Rydberg blockade on a 26-site patch of the triangular lattice, at detuning Δ = 2

26 atoms sit on a triangular grid of spacing 1 (dots are empty):
   .   .   1   .   .
 .   .   2   3   4   5
   6   7   8   9  10
11  12  13  14  15  16
  17  18  19  20  21
 .   .  22  23  24  25
   .   .  26   .   .
A radius of 1.9 blockades 102 pairs. No such pair may be doubly excited. In units of half the Rabi frequency, H = −Σ σˣᵢ − Δk on the allowed configurations, where k counts excited atoms and Δ = 2. Bound the lowest energy E₀.

Bounds, including those on Hψ/ψ, ⟨k⟩ and the cliques' levels, are rounded outwards (lower ones down, upper ones up). Widths come from the printed bounds.

Keeping the blockade only inside the cliques {1,3,4,8}, {2,6,7,13}, {5,16}, {9,10,14,15}, {11,12,17,18}, {19,22,23,26}, {20,21,24,25} enlarges the space, which can only lower the energy. Each clique is then a superatom whose drive grows as √size, with lowest level −(2 + √(4 + 4×4))/2 > −3.237 and −(2 + √(4 + 4×2))/2 > −2.733, so E₀ ≥ −6×3.237 − 2.733 = −22.155.

Off-diagonal elements are ≤ 0, so E₀ ≥ min Hψ/ψ for any ψ > 0 (Barta). The N(k) configurations with k excitations leave at most F(k) atoms free to be excited. Take ψ = 0.85ᵏ. Then Hψ/ψ (last column) is lowest for an excited set that leaves the most free:
k | N | such a set | its free atoms | F | −k/0.85 − 2k − 0.85F ≥
0 | 1 | {} | {1…26} | 26 | −22.1
1 | 26 | {1} | {5,6,7,9…26} | 21 | −21.03
2 | 223 | {1,5} | {6,7,11…15,17…26} | 17 | −20.81
3 | 792 | {1,5,25} | {6,7,11…15,17,18,19,22,23,26} | 13 | −20.58
4 | 1191 | {1,5,15,25} | {6,7,11,12,13,17,18,22,23,26} | 10 | −21.21
5 | 709 | {1,5,15,25,26} | {6,7,11,12,13,17,18} | 7 | −21.84
6 | 147 | {1,5,7,15,17,25} | {23,26} | 2 | −20.76
7 | 10 | {1,5,6,15,18,25,26} | {} | 0 | −22.24
So this ψ gives E₀ ≥ −22.24. From above, ψ = 2.5ᵏ weights the rows by N×6.25ᵏ, mostly k = 4 (8.5%), k = 5 (31.8%), k = 6 (41.2%) and k = 7 (17.5%). The unrounded weights give ⟨k⟩ ≥ 5.6573, so E₀ ≤ −(2 + 2/2.5)⟨k⟩ ≤ −15.84.

Now let ψ be any function of k. Barta gives E₀ ≥ −21.3 if every ratio r(k) = ψ(k+1)/ψ(k) has F(k)r(k) ≤ 21.3 − 2k − k/r(k−1). Rounding each down:
  r(0) = 21.3/26 → 0.819
  r(1) = (21.3 − 2 − 1/0.819)/21 → 0.86
  r(2) = (21.3 − 4 − 2/0.86)/17 → 0.88
  r(3) = (21.3 − 6 − 3/0.88)/13 → 0.914
  r(4) = (21.3 − 8 − 4/0.914)/10 → 0.892
  r(5) = (21.3 − 10 − 5/0.892)/7 → 0.813
  r(6) = (21.3 − 12 − 6/0.813)/2 → 0.959
and finally 21.3 − 14 − 7/0.959 ≈ 0.00073 ≥ 0. This is a tridiagonal eigenproblem with squared off-diagonals (k+1)F(k) = 26, 42, 51, 52, 50, 42, 14. Rayleigh's upper bound replaces F(k) by its mean (k+1)N(k+1)/N(k), giving 26, 2²×223/26 ≈ 34.3, 3²×792/223 ≈ 32.0, 4²×1191/792 ≈ 24.1, 5²×709/1191 ≈ 14.9, 6²×147/709 ≈ 7.46, 7²×10/147 ≈ 3.33.

Barta's and Rayleigh's bounds, each optimized separately, with parameters counted after symmetry and widths relative to the 3.7098 that driving provably gains below −14:
  ψ(k), from the two tridiagonal eigenvalues (7 parameters): [−21.2964, −16.1416], 139%
  a factor per excited atom (16 parameters): [−21.4289, −17.6268], 102%
  × a function of k (22 parameters, 0.1 s): [−19.7177, −17.6310], 56%
  × a factor per free atom (38 parameters, 0.5 s): [−18.2020, −17.6973], 14%
  × pair factors at distance 2 in the blockade graph (112 parameters, 6 s): [−17.8508, −17.7023], 4.0%
  eigenvector (all 3099 configurations): [−17.7099, −17.7098]

Elsewhere ψ(k) gives [−5.26, −4.72] at Δ = −4, [−12.80, −9.68] at Δ = 0 and [−140.72, −140.16] at Δ = 20. For large Δ the ends approach −7Δ − 14/Δ and −7Δ − 3.33/Δ.